Twelve spin-polarized electrons on Haldane's sphere at 2l = 16 with V₁ and V₃ repulsion

N = 12 spin-polarized electrons share the 17 orbitals of one Landau level on a sphere, a finite shell with l = 8. That is one flux quantum above the value 2l = (5/4) N of the conjugate Laughlin ν = 4/5 state. With n_m the number of pairs of angular momentum 2l − m (m odd), and Haldane's pseudopotentials V_m as coefficients,
H = n₁ + 0.1 n₃.
Bound the ground-state energy E.

After allowing for any numerical error, bounds are rounded outwards (lower ones down, upper ones up), and the certificate's constant down. Gaps come from the printed numbers, and the shares of the excess are rounded to sum to 100%.

The 8 numbers n_m ≥ 0 sum to 66. Spread evenly over the pair states they give 16.354, the mean energy of all 6,188 states. The occupations 01111110001111110 of the L_z orbitals give E ≤ 14.632. An unrestricted determinant (50 ms) gives E ≤ 14.417. The best vector in 252 occupation states (20 ms) gives E ≤ 14.071. Gaps to the best upper bound are given as shares of the 2.283 gained below that mean.

Minimizing ⟨H⟩ over mean n_m, under conditions that every state obeys, bounds E from below. The rank-k density multipole has the square G_k = 12 + 2 Σ R_k(m) n_m ≥ 0, where the 6j symbol in R_k(m) = 17(−1)^m{8 8 16−m; 8 8 k} makes it a polynomial in x = (16 − m)(17 − m)/144 − 1: R₁ = x, R₂ = (144 x² + x − 48)/95. The five holes form h_m = n_m − (7/17) w_m ≥ 0 pairs in a channel of w_m states, so n₁ ≥ 217/17, n₃ ≥ 189/17, n₅ ≥ 161/17 and so on.
The G_k with k ≤ 1 leave the bound at the trivial 0.
With G₁ and G₂ alone, the minimum 3.937 has n₃ ≈ 39.38, n₅ ≈ 10.93 and n₁₅ ≈ 15.70, where R₂ ≈ −0.397, −0.496, 0.958 and G₁ = G₂ = 0. Dually, with rounded multipliers, every V_m ≥ 0.0957 + 0.2448 R₁ + 0.1520 R₂, and Σ R_k n_m ≥ −6, so E ≥ 66·0.0957 − 6·0.3968 ≥ 3.935.
With G₁, …, G₃ alone, the minimum 10.425 has n₁ ≈ 7.42, n₃ ≈ 30.07, n₉ ≈ 20.44 and n₁₁ ≈ 8.07, where R₃ ≈ −0.246, −0.373, 0.360, −0.039 and G₁ = G₂ = G₃ = 0. Dually, again with rounded multipliers, every V_m ≥ 0.3539 + 0.8959 R₁ + 0.8510 R₂ + 0.4093 R₃, so E ≥ 66·0.3539 − 6·2.1562 ≥ 10.420.
With G₁, …, G₄ alone, the minimum 11.213 has n₁ ≈ 8.54, n₃ ≈ 26.70, n₇ ≈ 7.13, n₉ ≈ 19.28 and n₁₅ ≈ 4.34, where R₄ ≈ −0.456, 0.095, −0.039, −0.420, 0.861 and G₁ = G₂ = G₃ = G₄ = 0.
With G₁, …, G₈ alone, the minimum 11.418 has n₁ ≈ 9.03, n₃ ≈ 23.85, n₅ ≈ 5.40, n₇ ≈ 6.50, n₉ ≈ 8.82, n₁₁ ≈ 11.27 and n₁₅ ≈ 1.13, where R₈ ≈ −0.095, −0.354, 0.319, −0.291, 0.156, 0.136, 0.500 and G₁ = G₂ = G₃ = G₄ = G₇ = G₈ = 0.
Each row gives the bound, and the multipole that its minimum violates most, both from unrounded n_m.
conditions | E ≥ | gap | worst multipole | time
G_k, k ≤ 1 | 0.000 | 616% | G₂ = −53 | <1 ms
G_k, k ≤ 2 | 3.937 | 444% | G₃ = −44 | <1 ms
G_k, k ≤ 3 | 10.425 | 160% | G₇ = −12 | <1 ms
G_k, k ≤ 4 | 11.213 | 125% | G₇ = −16 | <1 ms
G_k, k ≤ 5 | 11.213 | 125% | G₇ = −16 | <1 ms
G_k, k ≤ 6 | 11.213 | 125% | G₇ = −16 | <1 ms
G_k, k ≤ 8 | 11.418 | 116% | G₉ = −9.6 | <1 ms
G_k, k ≤ 10 | 11.951 | 93% | G₁₅ = −0.92 | <1 ms
G_k, k ≤ 12 | 11.951 | 93% | G₁₅ = −0.92 | 1 ms
G_k, k ≤ 16 | 11.966 | 92% | all ≥ 0 | 1 ms
all G_k, holes | 13.877 | 8.5% | all ≥ 0 | 2 ms

A rounded certificate for the full linear program subtracts
0.0968 G₁ + 0.0508 G₂ + 0.004 G₆ + 0.0362 G₁₁ + 0.762 h₁ + 0.0139 h₉ + 0.0253 h₁₁
from H, leaving the constant 7.67355 and pair energies ≥ 0.09391. So E ≥ 66·0.09391 + 7.67355 ≥ 13.871. The best trial state's excess of 0.200 over that sits, by unrounded values, in G₁₁ (43%), G₂ (26%), h₁₁ (9%), G₆ (8%), h₉ (7%) and G₁ (4%), with the other 3% in smaller terms. The unrounded certificate, which isn't printed, proves the stronger 13.877.

For cubic O, O†O + OO† has no three-body part, so it constrains the n_m too. Its positivity for O = a†a†a† (T1: 19 blocks up to 3×3, 20 ms) leaves the bound as it is. Adding O = a†a†a (T2: 23 blocks up to 8×8, 50 ms) gives 13.992 (gap 3.5%). In all, 13.992 ≤ E ≤ 14.071, with the lower bound from the run with T2, whose own certificate isn't printed.

The mean n_m at each optimum, and the structure factor from all the unrounded n_m (uncertified):
m | x | spread evenly | linear program | + T1, T2 | best trial
1 | 0.67 | 15.04 | 12.76 | 12.76 | 12.77
3 | 0.26 | 13.10 | 11.13 | 12.28 | 13.05
5 | −0.08 | 11.16 | 17.23 | 15.04 | 13.31
7 | −0.38 | 9.22 | 8.21 | 8.79 | 9.47
9 | −0.61 | 7.28 | 6.18 | 6.56 | 7.09
11 | −0.79 | 5.34 | 4.53 | 5.05 | 5.23
13 | −0.92 | 3.40 | 4.38 | 3.62 | 3.53
15 | −0.99 | 1.46 | 1.58 | 1.90 | 1.57
G_k/12 for k = 1, …, 12, linear program: 0, 0, 0.40, 1.02, 0.21, 0, 0.54, 0.73, 0.62, 0.04, 0, 0.14.
+ T1, T2: 0.00, 0.07, 0.37, 0.86, 0.29, 0.22, 0.43, 0.62, 0.42, 0.19, 0.09, 0.17.
Best trial: 0.01, 0.09, 0.43, 0.66, 0.40, 0.34, 0.42, 0.45, 0.36, 0.24, 0.20, 0.22.

With the same H and other fluxes:
2l | E ≥ | E ≤
14 | 17.579 | 17.581
15 | 15.750 | 15.751
16 | 13.992 | 14.071
17 | 12.304 | 12.403
The cusp E(15) + E(17) − 2E(16) lies between −0.088 and 0.170, which leaves its sign open.